Ground-state bootstrap of two coupled Kerr oscillators

Bosonic modes a and b have, with no cut-off on the number of quanta,
  H = a†²a² + 0.5b†²b² − b†b − 0.25(a†b†a + a†ab).
Bound its lowest eigenvalue E₀ on both sides.

Bounds, including derived ones, are rounded outwards (lower ones down, upper ones up). Widths, growth factors and percentages come from the printed numbers.

H conserves a†a. Means are taken in a ground state, averaged over all phase rotations that fix H and complex conjugation, so they are real. The equations of motion are
  [a, H] = 2a†a² − 0.25b†a − 0.25ab
  [b, H] = b†b² − 0.25a†a − b
Stationarity, ⟨[O, H]⟩ = 0, gives
  O = b: ⟨b†b²⟩ − 0.25⟨a†a⟩ − ⟨b⟩ = 0
  O = b²: 2⟨b†b³⟩ − 0.5⟨a†ab⟩ − ⟨b²⟩ = 0
  O = a†ab: ⟨a†b†ab²⟩ − 0.25⟨a†²a²⟩ − ⟨a†ab⟩ − 0.25⟨a†a⟩ = 0
No operator lowers the ground energy, so ⟨O†[H, O]⟩ ≥ 0:
  O = a: −2⟨a†²a²⟩ + 0.5⟨a†ab⟩ ≥ 0
  O = a†: 2⟨a†²a²⟩ − 0.5⟨a†ab⟩ + 4⟨a†a⟩ − 0.5⟨b⟩ ≥ 0
  O = b: −⟨b†²b²⟩ + 0.25⟨a†ab⟩ + ⟨b†b⟩ ≥ 0
  O = b†: ⟨b†²b²⟩ − 0.25⟨a†ab⟩ + ⟨b†b⟩ − 1 ≥ 0
  O = a†b: 2⟨a†²b†a²b⟩ − ⟨a†b†²ab²⟩ + 0.25⟨a†²a²b⟩ − 0.5⟨a†b†ab²⟩ + 5⟨a†b†ab⟩ − ⟨b†²b²⟩ + 0.5⟨a†ab⟩ − 0.5⟨b†b²⟩ + ⟨b†b⟩ ≥ 0

For a short certificate, H equals −1.52 + 0.48(a†²)(a²) + v†Gv, where the positive pivots of G's Gaussian elimination show that it is a sum of squares:
  v = (b†b, a†a, b, b†, 1), G = [0.5, 0, 0.12, −0.12, −0.813; 0, 0.52, −0.157, −0.093, −0.26; 0.12, −0.157, 0.0794, 0, −0.12; −0.12, −0.093, 0, 0.0466, 0.24; −0.813, −0.26, −0.12, 0.24, 1.4734], pivots ≈ 0.50, 0.52, 0.0032, 0.0010, 0.017
    v†Gv = 0.52a†²a² + 0.5b†²b² − 0.25(a†b†a + a†ab) − b†b + 1.52
So E₀ ≥ −1.52. With squares only, the optimum has ⟨(b†b − 1)(b†b − 2)⟩ = −0.040, which no whole number of quanta allows. Imposing the sign of such products, near the mean numbers that diagonalization gives for the Kerr modes and their total, closes 2.0% of its distance from the best upper bound found below.

By themselves, squares O†O with O above degree 2 add nothing, since their leading terms can't cancel. They count in the rows that impose both ⟨O†O⟩ ≥ 0 and ⟨O†[H, O]⟩ ≥ 0, which do not use the products. The table has the least and greatest ⟨H⟩ that the constraints allow, for all O up to a degree, from exactly checked semidefinite duals. The width between them is relative to 0.883, the best upper bound's gain over the best coherent state, whose energy is about −0.564.

constraints | free moments | lower | upper | width | seconds
squares only | 13 | −1.4965 | none | — | 0.07
squares and such products | 13 | −1.4955 | none | — | 0.1
both, degree 2 | 18 | −1.4965 | −0.255 | 1.4 | 0.09
both, degree 3 | 31 | −1.44749 | −1.019 | 0.49 | 0.2
both, degree 4 | 47 | −1.446510015 | −1.446509965 | 5.7×10⁻⁸ | 0.9

A trial state with 30 oscillator states a mode gives E₀ ≤ −1.446510014. With constraints left out at degree 3, each bound's distance from the opposite end of the best interval, [−1.446510015, −1.446510014], grows by the factor in brackets:

restriction | lower | upper
O above degree 2 only annihilates | −1.496 (×51) | −0.264 (×2.8)
O above degree 2 has at most one creation operator | −1.458 (×12) | −0.274 (×2.7)
no O above degree 2 mixes modes | −1.467 (×21) | −0.988 (×1.1)
⟨O†[H, O]⟩ ≥ 0 only to degree 2, stationarity kept | −1.4544 (×8.1) | −0.274 (×2.7)
⟨O†O⟩ only to degree 2 | −1.492 (×46) | −1.007 (×1.0)

With ⟨H⟩ at most the trial state's energy, the constraints bound other means, beside uncertified values.

mean of | certified at degree 3 | an optimum with squares only
a†a | [0.986, 1.001] | 0.87
b†b | [1.611, 1.629] | 1.62
a†²a² | [−0.0001, 0.0017] | 0 within 10⁻⁴
a†b†ab | [1.593, 1.626] | 1.41

The best coherent state, rounded to a = 0.5 and b = 1, gives E₀ ≤ −0.562. On the Fock states |1, 0⟩, |1, 1⟩, |1, 2⟩, |1, 3⟩, |1, 4⟩,
  H = [0, −0.25, 0, 0, 0; −0.25, −1, −0.25√2, 0, 0; 0, −0.25√2, −1, −0.25√3, 0; 0, 0, −0.25√3, 0, −0.5; 0, 0, 0, −0.5, 2],
and the vector (0.15, 0.88, 1, 0.32, 0.05) gives E₀ ≤ −1.44640. The ratio ⟨a†²a²⟩/⟨a†a⟩² is in [0, 0.0018], so the number distribution is narrower than Poisson's.